The scattering length of the potential e^(−r) + r e^(−4r) in the s wave, bounded by its Born series

In the continuum in three dimensions, H = −∇² + g v(r) (ħ = 1, mass ½), with v(r) = e^(−r) + r e^(−4r). At zero energy and ℓ = 0 the radial function R approaches 1 − a/r. How tightly do N Born terms confine a at g = 4 and g = −1.12, and what changes with v multiplied by e^(−r)?

Bounds are rounded outwards (lower ones down, upper ones up), as is the limit on the eigenvalues x, but coefficients in formulas go to the nearest. Percentages, except shares of μ, come from the printed numbers.

Expand r R = Σ(−g)ⁿfₙ from the free solution f₀ = r. Later orders are bounded and solve −fₙ₊₁″ = v fₙ with fₙ₊₁(0) = 0. Then a = m₀g − m₁g² + m₂g³ − …, with mₙ = fₙ₊₁(∞).

v f₀ = r e^(−r) + r²e^(−4r)
f₁ = 259/128 − (2 + r)e^(−r) − (3/128 + r/16 + r²/16)e^(−4r)
m₀ = 259/128 ≈ 2.023438
v f₁ = 259e^(−r)/128 − (2 + r)e^(−2r) + 259r e^(−4r)/128 − (3/128 + 33r/16 + 17r²/16)e^(−5r) − (3r/128 + r²/16 + r³/16)e^(−8r)
f₂ = 52932753/40960000 − 259e^(−r)/128 + (3/4 + r/4)e^(−2r) − (259/4096 + 259r/2048)e^(−4r) + (3531/80000 + 233r/2000 + 17r²/400)e^(−5r) + (15/65536 + 37r/32768 + 7r²/4096 + r³/1024)e^(−8r)
m₁ = 52932753/40960000 ≈ 1.292304
m₂ ≈ 0.9021775, m₃ ≈ 0.6379867, m₄ ≈ 0.4521829, m₅ ≈ 0.3206272, m₆ ≈ 0.2273640

These are moments of a positive measure μ on the eigenvalues x of the Birman–Schwinger kernel K = √v (−∇²)⁻¹ √v, and a = ∫ g dμ/(1 + gx). Here Tr K = 33/32 = 1.03125 and Tr K² = 1078373/2048000 ≈ 0.52655, which exceeds each x², so 0 < x < 1/1.37. For g > −1.37, Jensen's inequality for dμ shows that (259g/128)/(1 + 0.638667g) is below a for repulsion and above it for attraction. For x dμ it gives a ≤ 259g/128 − 1.29230g²/(1 + 0.698116g). For (1 − 1.37x)dμ, whose mean is (m₁ − 1.37m₂)/(m₀ − 1.37m₁) ≈ 0.222627, it gives a ≥ 0.364002g/(1 + 0.222627g) + 1.65944g/(1 + 100g/137). With m₀m₂ − m₁² ≈ 0.15545, m₀m₃ − m₁m₂ ≈ 0.12504 and m₁m₃ − m₂² ≈ 0.010548, the two-point Gauss rule sharpens the first formula to (259g/128 + 0.335272g²)/(1 + 0.804362g + 0.0678558g²). Decimals are shown rounded, while these formulas, the Born sums and the bounds use unrounded ones. The tables use such rules for N moments, fixing nodes at the ends of the range as needed (Radau, Lobatto), and gaps are relative to a as found by direct integration.

At g = 4 the series diverges, its radius being below m₀/m₁ ≈ 1.566:
N | Born sum | lower | upper | gap
1 | 8.094 | 2.06 | 8.10 | 237%
2 | −12.58 | 2.27 | 2.82 | 22%
3 | 45.16 | 2.463 | 2.642 | 7.0%
4 | −118.2 | 2.5377 | 2.595 | 2.3%
5 | 344.9 | 2.5399 | 2.54548 | 0.22%
6 | −968.4 | 2.544472 | 2.54518 | 0.028%
7 | 2757 | 2.544486 | 2.5445255 | 0.0016%
Direct integration (uncertified) gives 2.5445217, so the upper bound has 88% of the slack at N = 4.

At g = −1.12 the sector has no bound state, since 1.12 < 1.37:
N | Born sum | lower | upper | gap
1 | −2.266 | −12.5 | −2.2 | 103%
2 | −3.887 | −11.2 | −7.9 | 33%
3 | −5.155 | −10.73 | −9.69 | 10%
4 | −6.159 | −10.44 | −10.018 | 4.2%
5 | −6.956 | −10.078 | −10.03053 | 0.47%
6 | −7.588 | −10.0337 | −10.031143 | 0.025%
7 | −8.091 | −10.031207 | −10.03115527 | 0.00052%
Direct integration (uncertified) gives −10.03115556, so the four-term sum misses by 39% and the Gauss rule by 0.13%.

With v multiplied by e^(−r):
v f₀ = r e^(−2r) + r²e^(−5r)
f₁ = 649/2500 − (1/4 + r/4)e^(−2r) − (6/625 + 4r/125 + r²/25)e^(−5r)
m₀ = 649/2500 = 0.2596
m₁ ≈ 0.04300317, m₂ ≈ 0.007787912, m₃ ≈ 0.001428428
Now Tr K = 133/500 = 0.266 and Tr K² = 6064071/171500000 ≈ 0.035359, so 0 < x < 1/5.3. For g > −5.3, 0.0445573g/(1 + 0.0545158g) + 0.215043g/(1 + 10g/53) ≤ a ≤ 649g/2500 − 0.0430032g²/(1 + 0.181101g). At g = 4 that is 0.6365 ≤ a ≤ 0.6394, around the integrated 0.638021, a gap of 0.45% instead of 7.0%. The Gauss rule (649g/2500 + 0.0110560g²)/(1 + 0.208240g + 0.00449571g²) gives a ≥ 0.637986. Numerically, the largest x is 1/5.437 instead of 1/1.410, and its share of μ 88% again.